Local-energy lower bounds in the S sector of charges −3, −1, +4 with masses 3, 1, 12

Particles 1, 2 and 3 have charges −3, −1, +4 and masses 3, 1, 12, and move in continuous space. With ħ = 1,
H = p₁²/6 + p₂²/2 + p₃²/24 − 12/r₁ − 4/r₂ + 3/r₁₂,
where r₁ and r₂ are measured from particle 3 and p₃ = −p₁ − p₂.
The S sector has L = 0 and even parity. Its continuum starts at E∞ = −172.8, the 1s energy of the pair (1, 3), whose reduced mass is 2.4. Bound the bottom E₁ of its spectrum from below without knowing any higher level, with gaps relative to the binding energy B = E∞ − E₁.

Bounds and the final range are rounded outwards (lower ends down, upper ends up). Gaps come from the printed numbers.

Barta's inequality. Take φ = exp(−S), which needn't be normalizable. Writing ψ = φf gives ⟨H⟩ = ∫ |φ|² Σᵢ|∇ᵢf|²/(2mᵢ) + ⟨Hφ/φ⟩, so E₁ is at least the infimum of the local energy Hφ/φ = V + Σᵢ(ΔᵢS − |∇ᵢS|²)/(2mᵢ). The poles of the potential V cancel if S's slope in each distance is exactly that pair's reduced mass times its attraction, here 2.4 × 12, (12/13) × 4 and −0.75 × 3. That gives S₀ ≈ 28.8r₁ + 3.69231r₂ − 2.25r₁₂ and, with θᵢ the angle at particle i,
Hφ/φ ≈ −183.6 + 21.6 cos θ₁ + 8.3 cos θ₂ − 8.9 cos θ₃.
This is least on a straight line, since a stationary triangle would need all three cosines' coefficients to share a strict sign. With particle 1, 2 or 3 in the middle it is −205.8, −179.2 or −144.8, so E₁ ≥ −205.8. Dropping the repulsion and p₃² gives −224, which is worse. From above, 111 Hylleraas terms give E₁ ≤ −173.2744, which sets the scale B ≈ 0.4744.

Cubic corrections. Take S = S₀ + P/(ℓ² + r₁² + r₂²) with ℓ = 0.1, where the cubic P leaves those slopes unchanged wherever two particles meet. Hφ/φ is concave in P, so the best P solves a convex problem. Its terms were dropped one at a time, always the one least missed on a sample of triangles. The table admits them in the reverse order, and gives the best bound so far:
term added | E₁ ≥ | gap/B
r₂(r₁² − r₁₂²) | −205.8 | 69
r₂² | −193.6 | 43
r₁³ | −185 | 25
[r₁r₂(r₁ + r₂ − r₁₂) + r₁₂(r₁² + r₂²)/2] | −178.4 | 11
r₂³ | −178.32 | 11
r₁₂³ | −177 | 7.9
r₁(r₂² − r₁₂²) | −175.91 | 5.6
r₁² | −174.62 | 2.8
r₁₂² | −174.15 | 1.8
r₁₂(r₁² − r₂²) | −174.138 | 1.8
With all the terms, ℓ = 0.04 gives −174.54, ℓ = 0.3 gives −176.46 and ℓ = 0.8 gives −182.33.

Certificates. Clearing denominators turns Hφ/φ − E into a polynomial of degree 11, and its Bernstein coefficients are checked to be nonnegative on boxes of size and shape that cover all triangles, however large. With P's coefficients rounded, which can cost a little,
P = 0.32r₂² − 1.9r₂(r₁² − r₁₂²) proves E₁ ≥ −193.6;
P = 0.0906r₂² − 3.12r₁³ − 1.25r₂(r₁² − r₁₂²) + 0.823[r₁r₂(r₁ + r₂ − r₁₂) + r₁₂(r₁² + r₂²)/2] proves E₁ ≥ −178.44;
P = 0.3997r₁² + 0.2212r₂² − 3.437r₁³ − 1.894r₂³ − 1.009r₁₂³ − 1.088r₁(r₂² − r₁₂²) − 2.36r₂(r₁² − r₁₂²) + 1.841[r₁r₂(r₁ + r₂ − r₁₂) + r₁₂(r₁² + r₂²)/2] proves E₁ ≥ −174.63. On a few triangles, the local energy of S₀ compares as follows with that for the last P, whose three parts use the unrounded slopes:
r₁, r₂, r₁₂ | Hφ/φ for S₀ | S's three slopes | V | terms linear in S | quadratic term | Hφ/φ
0.03, 0.06, 0.03 | −205.7 | 29.6, 4.04, −1.66 | −366.7 | 413.0 | −212.6 | −166.3
0.03, 0.06, 0.09 | −144.8 | 29.7, 5.10, −1.72 | −433.33 | 481.68 | −161.63 | −113.28
0.03, 0.15, 0.18 | −144.8 | 29.0, 3.28, −0.622 | −410.0 | 415.0 | −165.6 | −160.6
0.06, 0.03, 0.03 | −179.1 | 29.1, 4.07, −1.82 | −233.33 | 263.00 | −187.34 | −157.67
0.06, 0.09, 0.12 | −159.2 | 28.8, 4.17, −1.15 | −219.4 | 224.6 | −168.9 | −163.7
0.09, 0.12, 0.15 | −164.0 | 27.8, 3.61, −0.802 | −146.6667 | 141.1307 | −162.1665 | −167.7025
0.15, 0.06, 0.12 | −171.9 | 26.3, 4.21, −1.22 | −121.7 | 128.1 | −151.9 | −145.5
0.18, 0.24, 0.3 | −164.0 | 26.6, 3.19, −0.368 | −73.3 | 65.8 | −150.2 | −157.7

What holds the cubic bound down at ℓ = 0.1. The dual optimum (uncertified) is a distribution over the triangles where Hφ/φ is least. Each row merges nearby triangles and shows the heaviest:
weight | r₁, r₂, r₁₂
72% | infinitely large, as ≈ 0 : 1.00 : 1.00
22% | 0.050, 0.208, 0.230
3% | 0.027, 0.125, 0.098 (flat)
2% | 0.0559, 0.0715, 0.0156 (flat)
1% | infinitely large, as 1.00 : 1.00 : ≈ 0 (flat)
< 1% | all others

Higher degrees. Take S = S₀ + P/(ℓ² + r₁² + r₂²)ⁿ, with P of degree 2n + 1 and ℓ from a coarse scan:
n | coefficients | ℓ | E₁ ≥ | gap/B | seconds
1 | 10 | 0.1 | −174.138 | 1.8 | 1
2 | 40 | 0.1 | −173.3166 | 0.089 | 10
3 | 98 | 0.2 | −173.2848 | 0.022 | 80
So −173.2848 ≤ E₁ ≤ −173.2744. The binding energy lies between 0.4744 and 0.4848.